Ground-state conditions on ⟨X⟩ for the transverse-field Ising ferromagnet on the stacked prismatic pentagonal lattice, J = (−0.3, −0.5, −1, −1, −0.4), h = 4

Spins 1/2 with Pauli matrices X, Y, Z sit on the infinite stacked prismatic pentagonal lattice (identical layers directly above each other). Its 3D cell has three sites (A, B1, B2), and B2(−1,0,0) is B2 shifted by (−1,0,0) cells. Each cell's eight bonds form five symmetry classes:
class 1, J₁ = −0.3: B1–B2, B1–B2(−1,0,0) (in a layer, making chains)
class 2, J₂ = −0.5: A–B1, A–B2(0,−1,0) (in a layer, making three-site paths)
class 3, J₃ = −1: A–A(1,0,0) (in a layer, making chains)
class 4, J₄ = −1: B1–B1(0,0,1), B2–B2(0,0,1) (between layers, making chains)
class 5, J₅ = −0.4: A–A(0,0,1) (between layers, making chains)
H = Σ J ZᵢZⱼ − h Σ Xᵢ counts each bond once, with h = 4. Bound x(A), the mean of ⟨X⟩ over the A sites, from both sides, for every periodic state that has the least energy per site, e.

Bounds and ranges are rounded outwards (lower ends down, upper ends up), and a tiny safety margin can shift even round values. Widths and percentages come from the printed numbers.

Let z₁, z₂, z₃, z₄, z₅ be the means of ⟨ZZ⟩ over each class and x(A), x(B) those of ⟨X⟩ over each letter's sites. Then e = −0.2 z₁ − (1/3)z₂ − (1/3)z₃ − (2/3)z₄ − (2/15)z₅ − (4/3)x(A) − (8/3)x(B). A ground state is stationary, ⟨[H, O]⟩ = 0 for any local O. It is also stable, ⟨P†[H, P]⟩ ≥ 0, as no local operator P can lower its energy (Bratteli–Kishimoto–Robinson). Both conditions are linear in the state, so they survive averaging over symmetries.

Call A site 0 and its neighbours B1, B2(0,−1,0), A(1,0,0), A(−1,0,0), A(0,0,1), A(0,0,−1) sites 1 to 6. Then
  [H, Z₀]/2i = 4Y₀
  [H, Y₀]/2i = −4Z₀ + 0.5 X₀Z₁ + 0.5 X₀Z₂ + X₀Z₃ + X₀Z₄ + 0.4 X₀Z₅ + 0.4 X₀Z₆
For P = aZ₀ + ibY₀, stability reads a²(4x(A)) + 2ab(4) + b²(4x(A) + z₂ + 2z₃ + 0.8 z₅) ≥ 0 for all real a and b. So x(A) > 0 and, since |⟨ZZ⟩| ≤ 1, the determinant gives 4x(A)² + 3.8 x(A) ≥ 4. That alone proves x(A) ≥ 0.632.
Stationarity of Y₀Z₁, with equivalent strings merged, is
  0.5 x(A) + 4⟨Y₀Y₁⟩ − 4z₂ + 0.5 ⟨X₀Z₁Z₂⟩ + 2⟨X₀Z₁Z₃⟩ + 0.8 ⟨X₀Z₁Z₅⟩ = 0.

Any state bounds e from above. These repeat a unit along the given cell vectors, perhaps with commuting or disjoint gates on top, so that interval arithmetic can evaluate them on the infinite lattice.
optimized unit | repeated by | e ≤
three unentangled spins | (1,0,0) (0,1,0) (0,0,1) | −4 + 10⁻⁶
three spins with 8 commuting gates exp(−iθSᶻSᶻ), one a bond, in local axes | (1,0,0) (0,1,0) (0,0,1) | −4.0696
one 16-site and one 8-site cluster | (2,0,−2) (1,0,3) (0,1,0) | −4.0569
one 16-site and one 8-site cluster joined by three 4-site and two 3-site gates | (2,0,−2) (1,0,3) (0,1,0) | −4.0667

The matrix ⟨P†Q⟩ over any list of operators is positive semidefinite in every state. A ground state averaged over symmetries keeps its energy, so entries can be equated under translations and 8 point operations, and many vanish or coincide by spin symmetries and time reversal. Optimizing over the remaining entries, or moments, is a semidefinite program, whose dual certificate is verified in interval arithmetic. Lists are centred on A and B1, with 1 included, and reach is the sum of an operator's sites' distances from the centre, in bonds. This positivity uses X, Y, Z to reach 2 (81+63); H's own bond strings to reach 4 (38+29); other Pauli strings on bonds to reach 1 (48+40). Stability uses X, Y, Z to reach 1 (21+18); bond strings to reach 1 (54+45). The equations come from those short products O of two listed operators whose commutator needs no new moment. Each row minimizes and maximizes x(A), and also e where no trial energy is assumed.
row | constraints | moments | equations | x(A) | width, of the possible 2 | e | seconds for x(A)
1 | positivity, and e at most the unentangled state's | 835 | 0 | 0.793 to 1.000 | 10% | ≥ −4.0840 | 1
2 | positivity, and e at most the best trial state's | 835 | 0 | 0.920 to 0.997 | 3.9% | ≥ −4.0840 | 2
3 | positivity and stationarity, with no trial state | 835 | 19 | −0.982 to 0.982 | 98% | −4.0840 to 4.0834 | 1
4 | row 3, and stability for P on one site | 835 | 19 | 0.914 to 0.979 | 3.3% | −4.0840 to −4.0021 | 2
5 | row 3, and stability for sums of one-site operators | 835 | 19 | 0.960 to 0.979 | 0.95% | −4.0840 to −4.0727 | 2
6 | row 5, with bond strings in those sums | 1145 | 70 | 0.968 to 0.979 | 0.55% | −4.0840 to −4.0790 | 5
7 | row 6 without stationarity | 1145 | 0 | 0.962 to 0.980 | 0.90% | −4.0840 to −4.0787 | 5
8 | row 6, and e at most the best trial state's | 1145 | 70 | 0.968 to 0.979 | 0.55% | ≥ −4.0840 | 5
9 | row 8 with longer lists | 3295 | 349 | 0.973 to 0.977 | 0.20% | ≥ −4.0823 | 58

Row 9 takes X, Y, Z to reach 3 (213+165) for positivity and X, Y, Z to reach 2 (81+63) for stability. The trial energy alone (row 2) leaves a window of 0.077, stability and stationarity alone (row 6) leave 0.011, and together (row 8) they leave 0.011. With no wavefunction at all, the conditions prove e ≤ −4.0790, which beats every trial state here.

The rows' certificates aren't printed. Row 9 gives the best lower bound on e, and row 6 the best upper one. So −4.0823 ≤ e ≤ −4.0790, which is 0.0790 to 0.0823 below the unentangled state's −4. Quantum Monte Carlo on 1152 sites at temperature 1/10 gives an uncertified −4.0829 ± 0.0010, which is 0.0006 below the lower bound, but within its error of it.
The result is 0.973 ≤ x(A) ≤ 0.977, from row 9. The unentangled state has 1.000, which is ruled out, and the best trial state has 0.981, which is ruled out. Row 8 also bounds other symmetry-averaged means:
mean | proved range
z₁ | 0.035 to 0.053
z₂ | 0.059 to 0.080
z₃ | 0.122 to 0.145
ZZ on A–B1(0,0,1) (2 steps apart) | 0.004 to 0.039
ZZ on A–A(1,0,1) (2 steps apart) | 0.005 to 0.051
ZZ on A–B2(0,0,1) (3 steps apart) | −0.033 to 0.048

At other fields, row 6 needs no trial state to give:
h | x(A) | e | width of e's range, relative to its lower end
1 | 0.267 to 0.854 | −1.8207 to −1.1936 | 34%
2 | 0.562 to 0.932 | −2.3043 to −2.1399 | 7.1%
3 | 0.879 to 0.963 | −3.1221 to −3.1022 | 0.64%
5 | 0.983 to 0.986 | −5.0657 to −5.0637 | 0.039%
6 | 0.989 to 0.991 | −6.0542 to −6.0532 | 0.017%
8 | 0.994 to 0.995 | −8.0404 to −8.0399 | 0.0062%